The fourth electron miniband of a GaAs/AlGaAs superlattice with eight layers in 39.2 nm

At zero in-plane momentum, an electron's envelope u(z) has H = −(d/dz) p (d/dz) + V, with p = (38.1/m) meV nm² for a relative mass m. These model layers repeat without end:

layer | material | d (nm) | V (meV) | m
1 | Al0.2Ga0.8As | 4 | 165 | 0.084
2 | GaAs | 7 | 0 | 0.067
3 | Al0.1Ga0.9As | 3 | 85 | 0.075
4 | Al0.2Ga0.8As | 1.2 | 165 | 0.084
5 | GaAs | 10 | 0 | 0.067
6 | Al0.1Ga0.9As | 4 | 85 | 0.075
7 | Al0.2Ga0.8As | 3 | 165 | 0.084
8 | GaAs | 7 | 0 | 0.067

Enclose miniband 4 for all Bloch vectors, in meV.

All bounds are rounded outwards (lower ones down, upper ones up). Widths, gaps and percentages come from the printed bounds.

A free (Neumann) cut lets u jump, so it can only lower the levels. A hard (Dirichlet) one forces u = 0, and can only raise them. Neither leaves any dependence on the Bloch vector. Cutting all eight interfaces leaves boxes with levels V + p(jπ/d)², from j = 0 if free and j = 1 if hard. Here p ≈ 453.6, 568.66, 508.0, 453.6, 568.66, 508.0, 453.6, 568.66 and pπ²/d² ≈ 279.8, 114.5, 557.1, 3109, 56.12, 313.4, 497.4, 114.5. Rounded outwards, the free levels start 0, 0, 0, 56, 85 and the hard ones 57, 115, 115, 225, 399.

Cutting through the middles of layers 1, 4 and 7 leaves three wells.

between layers | lowest free levels ≥ | lowest hard levels ≤
1 and 4 | 34.8, 116.9 | 44.2, 169.4
4 and 7 | 17.8, 78.5, 150.2 | 30.9, 115.4, 221.4
7 and 1 | 36.2, 138.3 | 53.8, 215.8

Sorted, these put miniband 4 in [78.5, 115.4] and miniband 5 above 116.9, which proves a gap between them.

Each level is certified by a count. A layer's solution with end values u and w gives ⟨H − E⟩ = a(u² + w²) − 2buw, where q = √(|E − V|/p), a = pq cot qd and b = pq/sin qd (hyperbolic if E < V). Adding these forms gives an exact Schur complement, a cyclic matrix in which neighbouring interfaces couple by −b (the last by +b if u is antiperiodic). So the levels below E number Σ ⌊qd/π⌋, over layers with E > V, plus that matrix's negative pivots (Wittrick–Williams).

By Floquet theory the bottom of miniband 4 is the fourth antiperiodic level. At E = 90.5, with p and q unrounded in the later columns:

layer | E − V | q | qd | a | b
1 | −74.5 | 0.4053 | 1.621 | 198.77 | 75.63
2 | 90.5 | 0.3989 | 2.793 | −623.28 | 663.28
3 | 5.5 | 0.1041 | 0.312 | 163.80 | 172.11
4 | −74.5 | 0.4053 | 0.486 | 407.32 | 363.48
5 | 90.5 | 0.3989 | 3.989 | 200.20 | −302.56
6 | 5.5 | 0.1041 | 0.416 | 119.58 | 130.74
7 | −74.5 | 0.4053 | 1.216 | 219.25 | 119.50
8 | 90.5 | 0.3989 | 2.793 | −623.28 | 663.28

From the interface before layer 1, the diagonal is −424.51, −424.51, −459.48, 571.12, 607.52, 319.78, 338.83, −404.03 and the corner entry 663.28. These rounded entries have pivots −425, −411, 611, 523, 355, 61.7, 61.9, 15.4, of the same signs as the exact ones, so the count is 1 + 2 = 3 and the bottom is above 90.5.

The top of miniband 4 is the fourth periodic level. At E = 91.6:

layer | E − V | q | qd | a | b
1 | −73.4 | 0.4023 | 1.609 | 197.68 | 76.05
2 | 91.6 | 0.4013 | 2.809 | −661.68 | 699.94
3 | 6.6 | 0.1140 | 0.342 | 162.68 | 172.68
4 | −73.4 | 0.4023 | 0.483 | 406.89 | 363.69
5 | 91.6 | 0.4013 | 4.013 | 191.80 | −298.12
6 | 6.6 | 0.1140 | 0.456 | 118.08 | 131.51
7 | −73.4 | 0.4023 | 1.207 | 218.33 | 119.89
8 | 91.6 | 0.4013 | 2.809 | −661.68 | 699.94

From the interface before layer 1, the diagonal is −464.00, −464.00, −499.00, 569.57, 598.69, 309.88, 336.41, −443.35 and the corner entry −699.94. These rounded entries have pivots −464, −452, 586, 519, 344, 51.3, −0.86, 2259, of the same signs as the exact ones, so the count is 1 + 3 = 4 and the top is below 91.6.

Bisecting on the same count gives the levels for each choice of cut:

cut at | bottom ≥ | top ≤ | excess over the last row's width | time
every interface | 56 | 225 | 1.6×10⁴% | –
every barrier | 78.5 | 115.4 | 3483% | 0.8 s
middle of layer 1 only | 90.31 | 91.73 | 38% | 0.2 s on average
middle of layer 2 only | 48.8 | 129.0 | 7686% | –
middle of layer 3 only | 85.0 | 96.5 | 1017% | –
middle of layer 4 only | 80.4 | 110.9 | 2861% | –
middle of layer 5 only | 45.9 | 98.4 | 4997% | –
middle of layer 6 only | 83.0 | 106.4 | 2172% | –
middle of layer 7 only | 88.82 | 92.76 | 283% | –
middle of layer 8 only | 46.6 | 133.4 | 8327% | –
no cut | 90.52 | 91.55 | – | 0.1 s

The free cut in layer 4 loses about 10 at the bottom. Adding γu² just after it and subtracting γu² just before it changes nothing in the uncut crystal, but makes the bound 86.49 at γ = 65, 90.52 at γ = 130 and 53.91 at γ = 260 meV nm. These γ are chosen from the uncut crystal's edge state, as about half, once and twice its p(du/dz)/u ≈ 130 there.

With no cut, the bottom is also at most 90.53 and the top at least 91.54, so the width lies in [1.01, 1.03]. Miniband 3 ends in [45.78, 45.79], so the gap below lies in [44.73, 44.75]. Miniband 5 starts in [133.42, 133.43], so the gap above lies in [41.87, 41.89].